The best order of 6 unequal screened charges in a linear harmonic trap

6 classical particles move on the x axis: 3 of kind A (charge q = 1, trap energy x²), 2 of kind B (charge q = 2, trap energy 1.5x²) and 1 of kind C (charge q = 3, trap energy 2x²). A pair at distance r adds qq′ exp(−r)/r. Find the order in the ground state, and enclose its energy E₀.

Bounds, including the cost of other orders, are rounded outwards (lower ones down, upper ones up), and the closest rival's energy down and its slack up. Percentages come from the printed bounds.

Clusters first. Write each trap energy as kx²/2. The k total 16, so Lagrange's identity bounds the trap energy below by Σ_pairs kk′r²/32, and each pair can be minimized alone.
pair | number | energy | best r | minimum
AA | 3 | (1/8)r² + exp(−r)/r | 1.347 | 0.4198
AB | 6 | (3/16)r² + 2 exp(−r)/r | 1.452 | 0.7178
AC | 3 | (1/4)r² + 3 exp(−r)/r | 1.497 | 1.0088
BB | 1 | (9/32)r² + 4 exp(−r)/r | 1.563 | 1.2233
BC | 2 | (3/8)r² + 6 exp(−r)/r | 1.61 | 1.7170
So E₀ ≥ 13.24. The sum of a triple's three such pair energies has the minimum (certified as below) AAA 1.551 (×1), AAB 2.262 (×6), AAC 2.943 (×3), BAB 3.219 (×3), BAC 4.136 (×6), BCB 5.798 (×1). Each pair lies in 4 triples, and dividing the total by 4 gives E₀ ≥ 16.05. The 15 clusters of 4, divided by 6, give 18.29. The 6 clusters of 5, divided by 4, give 20.16.

In a fixed order each pair energy is convex in x′ − x, so it lies above its tangent at trial positions, a constant force qq′ e⁻ʳ(1 + r)/r². The particles then decouple. With G the net force on one from the others, minimizing kx²/2 − Gx gives E ≥ E_trial − Σ (kx − G)²/(2k) for that whole order. Take BBAAAC at −1.7, −0.83, −0.22, 0.25, 0.73, 1.52. For each later particle, a row gives the distance, the pair energy and the force on that particle.
B₁ | 0.87, 1.92621, 4.1403 | 1.48, 0.30762, 0.5155 | 1.95, 0.14592, 0.2208 | 2.43, 0.07246, 0.1023 | 3.22, 0.07445, 0.0976
B₂ | 0.61, 1.78148, 4.7019 | 1.08, 0.62888, 1.2112 | 1.56, 0.26941, 0.4421 | 2.35, 0.2435, 0.3471
A₃ | 0.47, 1.32979, 4.1591 | 0.95, 0.4071, 0.8356 | 1.74, 0.30262, 0.4765
A₄ | 0.48, 1.28913, 3.9748 | 1.27, 0.66338, 1.1857
A₅ | 0.79, 1.72346, 3.9051
particle | G | kx | slack
B₁ | −5.0765 | −5.1 | 9.2×10⁻⁵
B₂ | −2.562 | −2.49 | 0.00086
A₃ | −0.2538 | −0.44 | 0.0087
A₄ | 0.4306 | 0.5 | 0.0012
A₅ | 1.4497 | 1.46 | 2.7×10⁻⁵
C₆ | 6.012 | 6.08 | 0.00058
The rows' pair energies sum to 2.52666 + 2.92327 + 2.03951 + 1.95251 + 1.72346, and the trap adds 10.63295. The minimum for BBAAAC is therefore in [21.786, 21.799].

trial for BBAAAC | lower | upper | gap/E₀
equal spacing 0.6 from −1.5, matched to the equilibrium | −3 | 24 | 124%
equilibrium rounded to 0.1 | 19.6 | 21.9 | 11%
equilibrium rounded to 0.01 | 21.786 | 21.799 | 0.060%
equilibrium rounded to 0.001 | 21.797703 | 21.797787 | 0.00039%
Measured from the final upper bound, the cluster bounds leave 39%, 26%, 16% and 7.5%.

The closest rival, BAAACB, taken at −1.67, −0.96, −0.48, −0.01, 0.7, 1.7, has the unbalanced forces −0.023, −0.178, 0.122, 0.043, 0.119, −0.074, so it can't go below its energy less its slack, 21.8565 − 0.0149 = 21.8416. Certifying all 30 orders (up to reflection) at their equilibria, in interval arithmetic, took 0.04 s. The table has the lowest 14 and the highest two.
rank | order | spacings | E, at least
1 | BBAAAC | 0.87, 0.61, 0.47, 0.48, 0.79 | 21.797782
2 | BAAACB | 0.71, 0.49, 0.47, 0.71, 0.99 | 21.8555
3 | BABAAC | 0.72, 0.62, 0.60, 0.48, 0.79 | 21.8687
4 | BAACAB | 0.71, 0.50, 0.70, 0.73, 0.73 | 21.8956
5 | BAABAC | 0.71, 0.49, 0.60, 0.62, 0.80 | 21.899
6 | BAAABC | 0.71, 0.49, 0.47, 0.60, 0.95 | 21.904
7 | ACAABB | 0.85, 0.73, 0.47, 0.62, 0.87 | 22.068
8 | ABAACB | 0.73, 0.63, 0.48, 0.71, 0.99 | 22.118
9 | ACABAB | 0.85, 0.73, 0.61, 0.62, 0.72 | 22.156
10 | ABAABC | 0.73, 0.63, 0.47, 0.61, 0.95 | 22.164
11 | ABABAC | 0.73, 0.64, 0.60, 0.62, 0.80 | 22.168
12 | ABBAAC | 0.74, 0.78, 0.60, 0.48, 0.79 | 22.175
13 | ABACAB | 0.74, 0.64, 0.71, 0.73, 0.72 | 22.176
14 | ABCAAB | 0.74, 0.90, 0.70, 0.50, 0.71 | 22.237
29 | AABBCA | 0.59, 0.64, 0.75, 0.89, 0.85 | 22.737
30 | AABCBA | 0.59, 0.64, 0.87, 0.90, 0.74 | 22.764
The first equilibrium's energy is at most 21.797783. So 21.797782 ≤ E₀ ≤ 21.797783, and the ground state is BBAAAC. Any inequivalent order costs at least 0.057 more, about 0.26% of E₀.